Raising a lower bound with T1 and T2 operators, a few at a time: 4 electrons in 4 orbitals of the singlet [C]=C=CN

The singlet C₃H₃N (SMILES [C]=C=CN, with its heavy atoms numbered from the left). It lies in the xy plane. Bond lengths in Å: C1–C2 1.26. We keep 4 electrons in 4 localized RHF/6-31G orbitals, and freeze the other 24. Filled in the mean field: 1 = sp(C1), 2 = π(C1–C2). Empty: 3 = πz*(C1–C2), 4 = π*(C1–C2).

Let a_p and b_p remove an up and a down electron from orbital p, and E_pq = a_p†a_q + b_p†b_q. Then H = Σ h_pq E_pq + ½ Σ (pq|rs) (E_pq E_rs − δ_qr E_ps) is defined by these rounded integrals, with h_pq = h_qp and (pq|rs) = (qp|rs) = (rs|pq). Any others are set to zero. That can drop small repulsion integrals, apart from their mean field, which we add to h. With that and the rounding, this H is only a model of the active space. Energies are in millihartree.
h11 = −1794, h22 = −1555, h33 = −1486, h44 = −1328, h24 = −195
(11|11) = 644, (11|22) = 377, (11|33) = 513, (11|44) = 464, (22|22) = 463, (22|33) = 418, (22|44) = 470, (33|33) = 542, (33|44) = 473, (44|44) = 519
(12|12) = 27, (13|13) = 76, (14|14) = 61, (23|23) = 12, (24|24) = 134, (34|34) = 21
(11|24) = 129, (22|24) = −25, (33|24) = 67, (44|24) = 21
(12|14) = 38, (23|34) = 9

E₀ is the lowest energy of this finite-basis H for 4 electrons with total spin 0. ⟨H⟩ is linear in the moments γ_pq = ⟨E_pq⟩ and Γ(pq|rs) = ⟨E_pq E_rs⟩ − δ_qr γ_ps, the spin-free one- and two-electron reduced density matrices (RDMs). As H is real, we can take the state to be real, with γ_pq = γ_qp and Γ(pq|rs) = Γ(rs|pq) = Γ(qp|sr). Minimizing ⟨H⟩ over all values of the moments that meet a chosen set of necessary conditions is a semidefinite program, and gives a lower bound (the variational 2-RDM method, or bootstrap).

Our operators are the excitations E_pq, the triplet excitations M_pq = √6 b_p†a_q, the singlet pairs S_pq = b_q a_p + b_p a_q, the triplet pairs T_pq = √6 a_q a_p, the hole pairs S† and T†, and c_p = √2 a_p and c†. The square roots only clear fractions. Averaging a state over all directions of its spin leaves γ and Γ unchanged, so we always do so, for trial states too. Then γ and Γ determine the averages of our operators' products, through ⟨a_p†a_q⟩ = γ_pq/2, ⟨a_p†b_r†b_s a_q⟩ = [2Γ(pq|rs) + Γ(ps|rq)]/6 and ⟨a_p†a_r†a_s a_q⟩ = [Γ(pq|rs) − Γ(ps|rq)]/6, and the same with a and b exchanged.

The N-representability conditions that we impose are:
- Sum rules, two for the number of electrons and one for the total spin: Σ γ_pp = 4, Σ_r Γ(pq|rr) = 3γ_pq and Σ_r Γ(pr|rq) = 0.
- Box bounds: 0 ≤ γ_pp ≤ 2, 0 ≤ Γ(pp|qq) ≤ 4, and any other γ is within ±1 and Γ within ±2.
- The square O†O has ⟨O†O⟩ ≥ 0 for every real combination O of the operators in a chosen basis, so that their moment matrix ⟨A†B⟩ is positive semidefinite. It has a block for each type of operator, and the constant 1 counts as type E. Complete blocks give the P (S, T), Q (S†, T†) and G (E, M) conditions.

For a cubic operator O, the three-body terms cancel in the anticommutator {O†, O} = O†O + OO†, which we take as its square. So ⟨{O†, O}⟩ ≥ 0 is one more condition on the same moments (Erdahl). Cubic operators in the basis get blocks of their own, with entries ⟨{A†, B}⟩. The blocks Ec and Ma hold the products E_pq c_r (spin 1/2) and M_pq a_r (spin 3/2), and if complete they give the T2 condition. Sc and Ta hold S_pq c_r (spin 1/2) and T_pq a_r (spin 3/2), and give T1. Not all are independent, as S_pq c_r + S_qr c_p + S_rp c_q = 0. As in the T2′ condition, block Ec can also take linear operators L′ and L″, through ⟨(O + L′)†(O + L′) + (O + L″)(O + L″)†⟩ ≥ 0. We still write this as ⟨{O†, O}⟩, counting L′ and L″ among O's terms and marking them, as in c1′ and c1″.

This H is small enough to diagonalize, so we do that first. To make a trial state, we take the main kets of the exact lowest state, and optimize and round their amplitudes. This trial state, which we don't normalize, gives an upper bound. In its kets, pq creates the singlet pair a_p†b_q† + a_q†b_p†, and pp creates a_p†b_p†.
ψ = 500|11 22⟩ − 82|11 44⟩ − 53|22 33⟩ − 27|22 44⟩ + 9|33 44⟩ + 6|11 24⟩ − 5|11 33⟩ − 4|24 33⟩
Its energy is U ≈ −4170.408, and its correlation energy, counted from its first ket, is 33. The orbitals hold 1.97, 1.95, 0.02 and 0.06 electrons. By the gap we mean U minus the lower bound, and by a gain or loss a rise or fall of the lower bound. We also use E₀ to judge our progress and decide when to stop.

We start with every linear and quadratic operator in the basis. The bound is then −4171.636.

At each step we look for single operators or small groups that would rule out the current minimizer, and shortlist them, mainly by cheap estimates that use ψ. We try each candidate by solving again, and keep the one that raises the bound most per operator. Those that we show or work through are picked afterwards: the winner, and a sample that favours large gains and violations. Choices are made before rounding, and ties or very near ties are broken arbitrarily. Gains, losses and computed bounds follow from the rounded gaps, so a very small gain or loss shows as zero. Moments, matrix entries, weights and other diagnostics are each rounded from unrounded values, so they can disagree in the last digits, or show as zero when small. Numbers are computed in floating point unless they are called proved. Proved bounds are rounded outwards, and the windows between them come from the printed numbers, as do percentages. By the minimizer we mean the optimal moments, taken near their analytic centre if they aren't unique.

The dual solution is a certificate: it writes ⟨H⟩ as the bound plus nonnegative terms, such as weighted squares. A term's slack is its value in ψ, so the slacks add up to the gap and show where the bound, or ψ, falls short. In a tight certificate, an operator's square can therefore have a large weight only if the operator nearly annihilates ψ. A certificate's split into squares isn't unique, so squares that we quote in different places can come from different splits. If a square averages to −v at the minimizer, forcing it up to zero should raise the bound by about kv²/2, where k is its stiffness. A new operator often gains more than that, since it allows other squares too. One extra solve gives the stiffness of every square: 1/k = gᵀ(∇²Φ)⁻¹g, where g is the gradient of that average with respect to the independent moments, and Φ = −μ Σ log det is the interior-point solver's barrier, summed over the blocks and scalar inequalities, at the central path's point with μ = gap/200.

Step 1. The gap is 1.228. We try 22 candidates, and show 10.
Slack in each block or other part of the certificate, leaving out any that rounds to zero: box bounds 0.01, E 0.32, M 0.47, S 0.15, S† 0.26, T 0.01, T† 0.01.
Terms with most slack, taking at most one from each block: the square of M12 + 0.6 M21 − 0.37 M14 + 0.03 M41 with weight 7.0 has 0.46; the square of E24 + 0.23 E11 + 0.17 E42 − 0.53 + … with weight 162 has 0.32; the square of S11† + 0.21 S22† + 0.12 S33† + 0.09 S44† + … with weight 141 has 0.22.
(a) The minimizer has γ33 = 0.029 (0.023 in ψ) and Γ(12|12) = 0.024 (0.019 in ψ; coefficient 27 in ⟨H⟩, counting every term with this moment). For A = S11c3 and B = S22c3,
⟨{A†, A}⟩ = 8 − 8γ11 − 4γ33 + 4Γ(11|11) + 4Γ(11|33) = 0.014
⟨{A†, B}⟩ = 4Γ(12|12) = 0.095, ⟨{B†, B}⟩ = 8 − 8γ22 − 4γ33 + 4Γ(22|22) + 4Γ(22|33) = 0.21
So O = A − 0.4B has ⟨{O†, O}⟩ = −0.028, against 0.0091 in ψ.
Adding S11c3 and S22c3 would give the enlarged matrix the lowest eigenvalue −0.025, whose eigenvector's square has stiffness 2100, which suggests a gain of 0.66. They gain 0.453, though neither helps alone.
(b) The minimizer has γ33 = 0.029 (0.023 in ψ) and Γ(22|33) = 0.026 (0.043 in ψ). For A = S11c3, B = S22c3 and C = S24c3,
⟨{A†, A}⟩ = 8 − 8γ11 − 4γ33 + 4Γ(11|11) + 4Γ(11|33) = 0.014
⟨{A†, B}⟩ = 4Γ(12|12) = 0.095, ⟨{B†, B}⟩ = 8 − 8γ22 − 4γ33 + 4Γ(22|22) + 4Γ(22|33) = 0.21
⟨{A†, C}⟩ = 4Γ(12|14) = 0.005, ⟨{B†, C}⟩ = −4γ24 + 4Γ(22|24) + 2Γ(24|33) = 0.03, ⟨{C†, C}⟩ = 4 − 2γ22 − 2γ33 − 2γ44 + Γ(22|33) + 2Γ(22|44) + 2Γ(24|42) + Γ(33|44) = 0.00
So O = A − 0.5B + 0.3C has ⟨{O†, O}⟩ = −0.035, against 0.017 in ψ.
Adding S11c3, S22c3 and S24c3 would give eigenvalue −0.028 and stiffness 2100, so we expect 0.82. They gain 0.794, though none of them helps alone.
(c) The minimizer has Γ(11|44) = 0.079 (0.104 in ψ) and Γ(34|34) = 0.020 (0.014 in ψ; coefficient 21 in ⟨H⟩). For A = S44c1, B = S33c1 and C = S22c1,
⟨{A†, A}⟩ = 8 − 4γ11 − 8γ44 + 4Γ(11|44) + 4Γ(44|44) = 0.207
⟨{A†, B}⟩ = 4Γ(34|34) = 0.082, ⟨{B†, B}⟩ = 8 − 4γ11 − 8γ33 + 4Γ(11|33) + 4Γ(33|33) = 0.01
⟨{A†, C}⟩ = 4Γ(24|24) = −1.28, ⟨{B†, C}⟩ = 4Γ(23|23) = −0.21, ⟨{C†, C}⟩ = 8 − 4γ11 − 8γ22 + 4Γ(11|22) + 4Γ(22|22) = 7.77
So O = A − 0.9B + 0.1C has ⟨{O†, O}⟩ = −0.073, against 0.047 in ψ.
Adding S22c1, S33c1 and S44c1 would give eigenvalue −0.047 and stiffness 340, so we expect 0.38. They gain 0.767, though none of them helps alone.
Gains from other candidates: E12c3 and E21c3 → 0.405; E12c4 and E21c4 → 0.361; M12a3 and M21a3 → 0.471; M12a3, M21a3 and M31a2 → 0.832; M13a4 and M41a3 → 0.289; S11c3, S22c3 and S44c3 → 0.551; S11c4 and S22c4 → 0.471.
We keep M12a3, M21a3 and M31a2. The new certificate has M31a2 in the square of M21a3 + 0.34 M12a3 + 0.03 M31a2, with weight 64.

Step 2. The gap is 0.396. We try 22 candidates, and show 10.
Terms with most slack: the square of E24 + 0.18 E11 + 0.16 E42 − 0.38 + … with weight 223 has 0.20; the square of S11† + 0.31 S22† + 0.15 S24† + 0.11 S33† + … with weight 127 has 0.12.
(a) The minimizer has Γ(11|24) = 0.031 (0.039 in ψ; coefficient 258 in ⟨H⟩). For A = M21a2, B = M12a4 and C = M21a4,
⟨{A†, A}⟩ = 3γ22 − Γ(11|22) − 2Γ(12|21) − 3Γ(22|22) = 0.0018
⟨{A†, B}⟩ = 3Γ(12|14) = 0.0032, ⟨{B†, B}⟩ = 3γ11 − 2Γ(11|22) − 2Γ(11|44) − Γ(12|21) − Γ(14|41) + Γ(22|44) − Γ(24|42) = 0.018
⟨{A†, C}⟩ = Γ(11|24) − Γ(12|41) − 3Γ(22|24) = −0.027, ⟨{B†, C}⟩ = −3Γ(12|12) = −0.060, ⟨{C†, C}⟩ = 3γ22 − 2Γ(11|22) + Γ(11|44) − Γ(12|21) − Γ(14|41) − 2Γ(22|44) − Γ(24|42) = 0.221
So O = A + 0.7B + 0.3C has ⟨{O†, O}⟩ = −0.0064, against 0.0016 in ψ.
Adding M12a4, M21a2 and M21a4 would give eigenvalue −0.0039 and stiffness 12000, so we expect 0.091. They gain 0.125, though none of them helps alone.
(b) The minimizer has Γ(33|44) = 0.0046 (0.0015 in ψ) and Γ(14|14) = −0.110 (−0.104 in ψ; coefficient 61 in ⟨H⟩). For A = M41a3 and B = M13a4,
⟨{A†, A}⟩ = 3γ44 + Γ(11|33) − 2Γ(11|44) − Γ(13|31) − Γ(14|41) − 2Γ(33|44) − Γ(34|43) = 0.0159
⟨{A†, B}⟩ = 3Γ(14|14) = −0.331, ⟨{B†, B}⟩ = 3γ11 − 2Γ(11|33) − 2Γ(11|44) − Γ(13|31) − Γ(14|41) + Γ(33|44) − Γ(34|43) = 5.76
So O = A + 0.06B has ⟨{O†, O}⟩ = −0.0031, against 0.00067 in ψ.
Adding M13a4 and M41a3 would give eigenvalue −0.0059 and stiffness 6800, so we expect 0.12. They gain 0.102, and separately they gain 0.002 and 0.021.
Gains from other candidates: M11a4 → 0.003; M13a4, M31a4 and M41a3 → 0.116; M33a4 → 0.012; S11c2, S33c2 and S44c2 → 0.076; S12c3 and S14c3 → 0.093; S12c3 and S23c1 → 0.049; S13c2 → 0.043; S23c1 and S34c1 → 0.099.
We keep M13a4 and M41a3. To see why M41a3 and M13a4 go together, note that (M41a3)†|22 44⟩ = (M13a4)†|11 22⟩. These kets have amplitudes −27 and 500 in ψ, so they cancel in the adjoint of M41a3 + 0.054 M13a4. Its square averages to 0.00047 in ψ, against 0.017 for M41a3 alone. The new certificate has M13a4 in the square of M41a3 − 0.8 M21a3 − 0.26 M12a3 + 0.06 M13a4 + …, with weight 19.

Step 3. The gap is 0.294. We try 23 candidates, and show 7.
Terms with most slack: the square of E24 + 0.17 E11 + 0.17 E44 − 0.64 + … with weight 235 has 0.15; the square of S11† + 0.33 S22† + 0.12 S24† + 0.11 S33† + … with weight 117 has 0.11.
(a) The minimizer has Γ(11|24) = 0.032 (0.039 in ψ; coefficient 258 in ⟨H⟩) and γ33 = 0.0242 (0.0226 in ψ). For A = S24c1, B = S33c1, C = S44c1 and D = S22c1,
⟨{A†, A}⟩ = 4 − 2γ11 − 2γ22 − 2γ44 + Γ(11|22) + Γ(11|44) + 2Γ(22|44) + 2Γ(24|42) = 0.004
⟨{A†, B}⟩ = 4Γ(23|43) = −0.0029, ⟨{B†, B}⟩ = 8 − 4γ11 − 8γ33 + 4Γ(11|33) + 4Γ(33|33) = 0.024
⟨{A†, C}⟩ = −4γ24 + 2Γ(11|24) + 4Γ(24|44) = −0.0317, ⟨{B†, C}⟩ = 4Γ(34|34) = 0.062, ⟨{C†, C}⟩ = 8 − 4γ11 − 8γ44 + 4Γ(11|44) + 4Γ(44|44) = 0.296
⟨{A†, D}⟩ = −4γ24 + 2Γ(11|24) + 4Γ(22|24) = 0.080, ⟨{B†, D}⟩ = 4Γ(23|23) = −0.105, ⟨{C†, D}⟩ = 4Γ(24|24) = −1.27, ⟨{D†, D}⟩ = 8 − 4γ11 − 8γ22 + 4Γ(11|22) + 4Γ(22|22) = 7.67
So O = A − 0.9B + 0.6C + 0.08D has ⟨{O†, O}⟩ = −0.015, against 0.0003 in ψ.
Adding S22c1, S24c1, S33c1 and S44c1 would give eigenvalue −0.0072 and stiffness 1800, so we expect 0.047. They gain 0.107.
(b) The minimizer has Γ(33|44) = 0.0020 (0.0015 in ψ) and Γ(14|14) = −0.1067 (−0.1040 in ψ; coefficient 61 in ⟨H⟩). For A = M41a3, B = M31a4 and C = M13a4,
⟨{A†, A}⟩ = 3γ44 + Γ(11|33) − 2Γ(11|44) − Γ(13|31) − Γ(14|41) − 2Γ(33|44) − Γ(34|43) = 0.01782
⟨{A†, B}⟩ = −3Γ(34|34) = −0.0467, ⟨{B†, B}⟩ = 3γ33 − 2Γ(11|33) + Γ(11|44) − Γ(13|31) − Γ(14|41) − 2Γ(33|44) − Γ(34|43) = 0.22
⟨{A†, C}⟩ = 3Γ(14|14) = −0.3202, ⟨{B†, C}⟩ = −3Γ(13|13) = 0.65, ⟨{C†, C}⟩ = 3γ11 − 2Γ(11|33) − 2Γ(11|44) − Γ(13|31) − Γ(14|41) + Γ(33|44) − Γ(34|43) = 5.76
So O = A + 0.07B + 0.05C has ⟨{O†, O}⟩ = −0.00071, against 0.00012 in ψ.
Adding M31a4 would give eigenvalue −0.00075 and stiffness 47000, so we expect 0.013. It gains 0.014.
Gains from other candidates: E13c3, E24c1, E33c1 and E42c1 → 0.037; M23a4, M32a4, M42a3 and M43a4 → 0.086; M33a4 → 0.005; S11c3, S22c3, S23c4 and S24c3 → 0.056; S23c1 → 0.004.
We keep S22c1, S24c1, S33c1 and S44c1. Note that S44c1|11 44⟩ = S22c1|11 22⟩. These kets have amplitudes −82 and 500 in ψ, so they cancel in S44c1 + 0.16 S22c1. Its square averages to 0.082 in ψ, against 0.29 for S44c1 alone. The new certificate has S22c1 in the square of S24c1 − 0.74 S33c1 + 0.51 S44c1 + 0.06 S22c1, with weight 30.

Step 4. The gap is 0.187. We try 16 candidates, and show 9.
Terms with most slack: the square of S11† + 0.25 S22† + 0.11 S33† + 0.1 S44† + … with weight 99 has 0.086; the square of M14 − 0.12 M12 − 0.06 M41 − 0.03 M21 with weight 17 has 0.035.
(a) The minimizer has Γ(44|44) = 0.05754 (0.05785 in ψ) and Γ(14|14) = −0.1066 (−0.1040 in ψ; coefficient 61 in ⟨H⟩). For A = S44c2, B = S33c2 and C = S11c2,
⟨{A†, A}⟩ = 8 − 4γ22 − 8γ44 + 4Γ(22|44) + 4Γ(44|44) = 0.02370
⟨{A†, B}⟩ = 4Γ(34|34) = 0.0598, ⟨{B†, B}⟩ = 8 − 4γ22 − 8γ33 + 4Γ(22|33) + 4Γ(33|33) = 0.30
⟨{A†, C}⟩ = 4Γ(14|14) = −0.4264, ⟨{B†, C}⟩ = 4Γ(13|13) = −0.86, ⟨{C†, C}⟩ = 8 − 8γ11 − 4γ22 + 4Γ(11|11) + 4Γ(11|22) = 7.68
So O = A − 0.06B + 0.05C has ⟨{O†, O}⟩ = −0.00068, against 0.000066 in ψ.
Adding S11c2, S33c2 and S44c2 would give eigenvalue −0.00071 and stiffness 68000, so we expect 0.017. They gain 0.013, though none of them helps alone.
(b) The minimizer has Γ(14|14) = −0.1066 (−0.1040 in ψ; coefficient 61 in ⟨H⟩) and Γ(34|34) = 0.0149 (0.0141 in ψ; coefficient 21 in ⟨H⟩). For A = M41a3, B = M31a4 and C = M13a4,
⟨{A†, A}⟩ = 3γ44 + Γ(11|33) − 2Γ(11|44) − Γ(13|31) − Γ(14|41) − 2Γ(33|44) − Γ(34|43) = 0.01778
⟨{A†, B}⟩ = −3Γ(34|34) = −0.0448, ⟨{B†, B}⟩ = 3γ33 − 2Γ(11|33) + Γ(11|44) − Γ(13|31) − Γ(14|41) − 2Γ(33|44) − Γ(34|43) = 0.22
⟨{A†, C}⟩ = 3Γ(14|14) = −0.3198, ⟨{B†, C}⟩ = −3Γ(13|13) = 0.64, ⟨{C†, C}⟩ = 3γ11 − 2Γ(11|33) − 2Γ(11|44) − Γ(13|31) − Γ(14|41) + Γ(33|44) − Γ(34|43) = 5.76
So O = A + 0.06B + 0.05C has ⟨{O†, O}⟩ = −0.00054, against 0.000049 in ψ.
Adding M31a4 would give eigenvalue −0.00065 and stiffness 140000, so we expect 0.030. It gains 0.023.
(c) The minimizer has Γ(33|33) = 0.0240 (0.0226 in ψ) and Γ(13|31) = −0.0006 (−0.0002 in ψ; coefficient 76 in ⟨H⟩). For A = E31c3 and B = E33c1,
⟨{A†, A}⟩ = 2γ33 + Γ(11|33) + 2Γ(13|31) − Γ(33|33) = 0.023953
⟨{A†, B}⟩ = −γ33 − Γ(33|33) = −0.048003, ⟨{B†, B}⟩ = 2γ33 + 2Γ(33|33) = 0.09601
So O = A + 0.5B has ⟨{O†, O}⟩ = −0.000048, against 0 in ψ.
Adding E31c3 and E33c1 would give eigenvalue −0.000039 and stiffness 1500000, so we expect 0.001. They gain 0.001.
Gains from other candidates: M33a4 → 0.001; S11c3, S22c3 and S44c3 → 0.020; S11c3, S24c3 and S44c3 → 0.003; S12c4 → 0.001; S14c2 → 0.001; S23c1 → 0.000.
We keep M31a4, which takes two electrons from sp(C1) and π*(C1–C2) and puts one into πz*(C1–C2).

Step 5. The gap is 0.164. We try 19 candidates, and show 8.
add | lowest eigenvector of the enlarged matrix | eigenvalue −v | eigenvector's square in ψ | k | kv²/2 | gain
E11c1, E13c3, E14c4, E22c1, E44c1 | 0.8 E11c1 − 0.4 E44c1 − 0.4 E22c1 + 0.09 E14c4 + … | −0.00062 | 0.00021 | 540000 | 0.10 | 0.048
E11c1, E13c3, E14c4, c1″ | c1″ − 0.1 E13c3 − 0.05 E14c4 − 0.015 E11c1 | −0.00023 | 0.00019 | 2500000 | 0.066 | 0.027
E11c4, E14c1 | 0.9 E14c1 + 0.4 E11c4 | −0.000033 | 0 | 290000 | <0.001 | 0.001
E33c4, E34c3 | 0.9 E34c3 + 0.4 E33c4 | −0.000023 | <0.0000001 | 320000 | <0.001 | 0.000
M11a3, M22a3, M23a4, M42a3, M43a4 | 0.8 M43a4 + 0.5 M11a3 + 0.2 M22a3 + 0.1 M42a3 + … | −0.000078 | 0.00021 | 75000 | <0.001 | 0.001
M42a4 | M42a4 | −0.000076 | 0 | 400000 | 0.001 | 0.002
S13c4 | S13c4 | −0.000033 | 0 | 1700000 | 0.001 | 0.002
S34c1 | S34c1 | −0.000058 | 0 | 180000 | <0.001 | 0.001
We keep E11c1, E13c3, E14c4, E22c1 and E44c1. Note that E11c1|11 22⟩ = 0.5 E22c1|11 22⟩. So this ket of ψ is annihilated by E11c1 − 0.5 E22c1. Its square averages to 0.079 in ψ, against 2.0 for E11c1 alone. The new certificate has E22c1 in the square of E11c1 − 0.5 E44c1 − 0.49 E22c1 + 0.11 E14c4 + …, with weight 61.

Step 6. The gap is 0.116. We try 24 candidates, and show 6.
add | eigenvector | −v | in ψ | k | kv²/2 | gain
E24c1, E33c1 | 0.8 E11c1 − 0.4 E44c1 − 0.4 E22c1 − 0.3 E33c1 + … | −0.00045 | 0.00036 | 460000 | 0.047 | 0.037
E24c1, E33c1, E42c1 | 0.6 E11c1 − 0.6 E33c1 − 0.3 E44c1 − 0.3 E22c1 + … | −0.0016 | 0.00039 | 39000 | 0.050 | 0.098
E24c1, E42c1, c1″ | 0.7 c1″ − 0.5 E11c1 + 0.3 E44c1 + 0.3 E22c1 + … | −0.0013 | 0.00021 | 76000 | 0.064 | 0.096
E24c1, c1″ | 0.7 c1″ − 0.6 E11c1 + 0.3 E44c1 + 0.3 E22c1 + … | −0.00054 | 0.00031 | 530000 | 0.077 | 0.044
E31c3 | 0.7 E11c1 + 0.4 E31c3 − 0.4 E44c1 − 0.4 E22c1 + … | −0.00016 | 0.00025 | 1100000 | 0.014 | 0.012
M32a3 | M32a3 | −0.000090 | 0 | 130000 | 0.001 | 0.000
We keep E24c1, E33c1 and E42c1.

With 18 operators added, the bound is −4170.426 and the gap is 0.018. We stop here, because little is left to gain in this way.

To judge what completing one block would gain, we can add up kv²/2 over the negative eigenvectors that it would have at the last minimizer:
block | lowest eigenvalue | Σ kv²/2 | gain
Ec | −0.00043 | 0.014 | 0.016
Ma | −0.00056 | 0.004 | 0.004
Sc | −0.00064 | 0.004 | 0.004
Ta | 0 | 0 | 0.000
Completing every cubic block would leave a gap of 0.002.

To see which of the first 5 choices still matter, we take each out of the final basis in turn:
operators | gain when added | loss if removed now
M12a3, M21a3, M31a2 | 0.832 | 0.043
M13a4, M41a3 | 0.102 | 0.065
S22c1, S24c1, S33c1, S44c1 | 0.107 | 0.032
M31a4 | 0.023 | 0.024
E11c1, E13c3, E14c4, E22c1, E44c1 | 0.048 | 0.146

A cheaper search takes the candidate with the highest score per operator at each step, without trying the others. Let −v be the lowest eigenvalue that the candidate's block would have at the minimizer, and s the average in ψ of that eigenvector's square. To offset the factors √6, we divide the violations in blocks Ma and Ta by 1.5 before comparing them. From the same start, each score picks up to 15 operators, and stops sooner if it finds no candidate that fits. These are its picks, and the gap after each:
By the violation v: S22c1, S33c1 and S44c1 → 0.461; S24c1 → 0.321; S11c3 and S44c3 → 0.244; S22c3 → 0.197; S24c3 → 0.184; S13c4 → 0.163; S23c4 → 0.161; S13c2 → 0.159; S14c2 → 0.159.
By the relative violation v/(v + s): M32a3 → 1.217; M22a4 → 1.214; M11a2 → 1.165; M11a4 → 1.157; M13a4 and M41a3 → 0.884; M31a4 → 0.837; M12a3 → 0.836; M21a3 → 0.587; M31a2 → 0.262; S22c1, S33c1 and S44c1 → 0.257; S14c2 → 0.181; S12c4 → 0.159.
By their product v²/(v + s): S22c1, S33c1 and S44c1 → 0.461; S24c1 → 0.321; S11c3 and S44c3 → 0.244; S22c3 → 0.197; S13c4 → 0.164; S13c2 → 0.160; S14c3 → 0.160; S24c3 → 0.159; E11c1, E13c3, E14c4 and c1″ → 0.126.
The search above, which also tried larger groups, left 0.116 after 15 operators.

The sum-of-squares certificate for the conditions that we chose, rounded to rational numbers and verified in exact arithmetic, proves E₀ ≥ −4170.426. These are some of its main squares:
weight | operator | slack
95 | M24 + 0.38 M22 + 0.3 M44 + 0.18 M33 + … | <0.0001
50 | S22† + 0.42 S11† + 0.33 S24† + 0.19 S44† + … | 0.011
29 | S33 + 0.29 S44 + 0.26 S24 + 0.12 S11 + … | 0.004
124 | S24c1 + 0.1 S44c1 − 0.03 S33c1 + … | 0.001
79 | E11c1 − 0.49 E22c1 − 0.48 E44c1 − 0.43 E33c1 + … | 0.002
29 | M21a3 − M41a3 + 0.33 M12a3 − 0.07 M31a4 + … | 0.0001
Since M21a3 takes an electron from the nearly empty πz*(C1–C2), and its adjoint puts an electron into the nearly full sp(C1), both nearly annihilate ψ, and its square averages to only 0.017 there.

With the trial state, we have proved −4170.426 ≤ E₀ ≤ −4170.407, a window of 0.019, or 0.058% of ψ's correlation energy. Our earlier diagonalization gave E₀ ≈ −4170.409, so the lower bound is off by 0.017 and the upper by 0.002.